A moment bootstrap for the spinless model with two repulsions on the plaquette ladder at n = 1/4

Spinless fermions move on an infinite one-dimensional lattice with sites A, B, C and D in each cell. Each cell's bonds, with the far end's cell offset in brackets, are of five types:
  α (in plaquettes): A–B, C–D, with t = 1, V = 6
  β (in plaquettes): A–C, B–D, with t = 1, V = 6
  γ (between plaquettes): B–A(1), D–C(1), with t = 0.5, V = 3
  δ (farther pairs): A–D, B–C, with t = 0, V = 1.5
  ζ (farther pairs): B–C(1), D–A(1), with t = 0, V = 1.5
Each site has five bonds.

  H = Σ_bonds [−t T_ij + V n_i n_j],

with T_ij = c†_i c_j + h.c. and n_i = c†_i c_i. There are n = 1/4 fermions per site, or 1 per cell, and e is the ground-state energy per site. Which families of operators raise the lower bound on e most?

Bounds on e are rounded outwards (lower ones down, upper ones up), and a tiny safety margin can shift even round values. Gaps and percentages come from the rounded bounds.

For any operators O_a, the matrix ⟨O_a† O_b⟩ is positive semidefinite. The expectation values (moments) of a ground state averaged over the symmetries of H obey this. So the least energy of all symmetric moments that do, and that have the given density, is a lower bound, which a sum of squares certifies. Sites are named by position, so B1 is site B of cell 1. The equation of motion
  [c(A1), H] = −0.5 c(B0) − [c(B1) + c(C1)] + 3 n(B0) c(A1) + 1.5 [n(D0) + n(D1)] c(A1) + 6 [n(B1) + n(C1)] c(A1)
suggests which O to try.

Positive density matrices on single bonds, kept throughout, give e ≥ −0.62501. At that optimum the amplitudes g = ⟨c†_i c_j⟩ around a site have Σg² = 3 × 0.250² + 2 × 0.000² ≈ 0.188, about at Pauli's limit ⟨n⟩(1 − ⟨n⟩) = 0.250 × 0.750 ≈ 0.188. Operators are taken from windows: those of radius 0 to 3, counted in bonds, around the sites B0 C1 hold 2, 8, 12 and 16 sites. Taking as O every c_i and c†_i in the largest window gives −0.51698. With windows of radius 0, 1, 2 and 3 this bound is −0.62501, −0.52951, −0.51934 and −0.51698.

Upper bounds come from trial states. Uncorrelated sites, filled at random, have energy 0.5625. A Hartree–Fock state (densities that differ by up to 0.27 on equivalent sites) gives e ≤ −0.36956. A matrix-product state of bond dimension 16 gives e ≤ −0.39246. A gap is the distance from a lower bound to −0.39246, relative to the energy 0.5625 + 0.39246 = 0.95496 gained over the uncorrelated sites.

Each round now tries every remaining family and keeps the best. One-site operators fill the window of radius 2, and the others that of radius 1, which has 16 bonds. Here a pair i, j is a bond; a triple i, j, k is any three connected sites; l is two bonds from i; ñ_i = n_i − ½. Adjoints are included. The 6-site ρ is the density matrix of the sites A0 B0 C0 D0 A1 C1. A ground state also has ⟨[H, O]⟩ = 0, which is tried for number-conserving O of low degree whose equation needs no new moments. Trials above a size limit were skipped. Each entry is the rise of the rounded lower bound, in percent of the distance 0.12452 from −0.51698 to the upper bound, and 0 stands for anything under 0.05.
family | new moments at first | round 1 | round 2 | round 3 | round 4
{n_i, c†_i c_j} | 85 | 71.6 | 5.3 | kept | kept
c_i c_j | 34 | 0 | 0 | 0.4 | 0
ñ_i c_j | 146 | 84.7 | kept | kept | kept
ñ_i ñ_j | 20 | 0 | 0 | 0.4 | 0
c†_i c_j c_k | 425 | 0 | 2.7 | 2.6 | kept
ñ_i ñ_j c_k | 479 | 5.8 | 2.6 | 1.8 | not tried
c_i c_j c_k | 175 | 0 | 0.2 | 0.2 | 0
c†_i c_l | 19 | 0 | 0 | 0.7 | 0.1
c_i c_l | 12 | 0 | 0 | 0 | 0
ñ_i c_l | 78 | 0 | 2.3 | 1.0 | not tried
6-site ρ | 238 | 76.3 | 1.7 | 1.3 | 0
⟨[H, O]⟩ = 0 | 0 | no equations | 0 | 0.2 | 0.1
Once ñ_i c_j is in, the gain from c†_i c_j c_k grows from 0% to 2.7%. Once ñ_i c_j is in, the gain from ñ_i c_l grows from 0% to 2.3%. Most of what 6-site ρ offered in round 1 is also supplied by ñ_i c_j. Most of what {n_i, c†_i c_j} offered in round 1 is also supplied by ñ_i c_j.

In the ladder each row adds to those above it. The last columns are some uncertified means at one optimum. Sums and limits use their unrounded values.
added | moments | largest matrix | seconds for this solve alone | lower bound | gap | T_ij on α | T_ij on β | T_ij on γ | n_i n_j on γ | n_i n_j on ζ | Σg² | Pauli's limit
bonds only | 11 | 2 | <0.1 | −0.62501 | 24% | 0.500 | 0.500 | 0.500 | 0.000 | 0.000 | 0.188 | 0.188
c_i | 27 | 16 | <0.1 | −0.51698 | 13% | 0.461 | 0.500 | 0.145 | 0.000 | 0.000 | 0.179 | 0.188
ñ_i c_j | 173 | 48 | 0.1 | −0.41154 | 2.0% | 0.420 | 0.488 | 0.101 | 0.019 | 0.042 | 0.151 | 0.188
{n_i, c†_i c_j} | 238 | 48 | 0.2 | −0.40496 | 1.3% | 0.413 | 0.486 | 0.127 | 0.022 | 0.045 | 0.151 | 0.188
c†_i c_j c_k | 665 | 132 | 2 | −0.40167 | 0.96% | 0.418 | 0.492 | 0.108 | 0.026 | 0.044 | 0.153 | 0.188
⟨[H, O]⟩ = 0 | 665 | 132 | 2 | −0.40149 | 0.95% | 0.421 | 0.493 | 0.105 | 0.027 | 0.043 | 0.154 | 0.188

From the bound −0.40149 after round 4, leaving out ñ_i c_j costs 0.01295; c_i costs 0.00719; {n_i, c†_i c_j} costs 0.00584; c†_i c_j c_k costs 0.00323; ⟨[H, O]⟩ = 0 costs 0.00018.

The gap 0.00903 of the best bound splits among the terms of H by the difference of their uncertified means:
term | coefficient per site | mean in the bound | in the best trial state | part of the gap
T_ij on α bonds | −0.5 | 0.42064 | 0.44664 | −0.01300
n_i n_j on α bonds | 3 | 0.00162 | 0.00109 | −0.00159
T_ij on β bonds | −0.5 | 0.49343 | 0.49341 | 0.00001
n_i n_j on β bonds | 3 | 0.00001 | 0.00000 | −0.00003
T_ij on γ bonds | −0.25 | 0.10499 | 0.07243 | 0.00814
n_i n_j on γ bonds | 1.5 | 0.02701 | 0.03311 | 0.00915
n_i n_j on δ bonds | 0.75 | 0.00504 | 0.00315 | −0.00142
n_i n_j on ζ bonds | 0.75 | 0.04347 | 0.05382 | 0.00776
These approximate parts add up to 0.00902.

Result: −0.40149 ≤ e ≤ −0.39246, a gap of 0.95%. The best mean-field energy found, −0.36956, is too high by 0.02290 to 0.03193.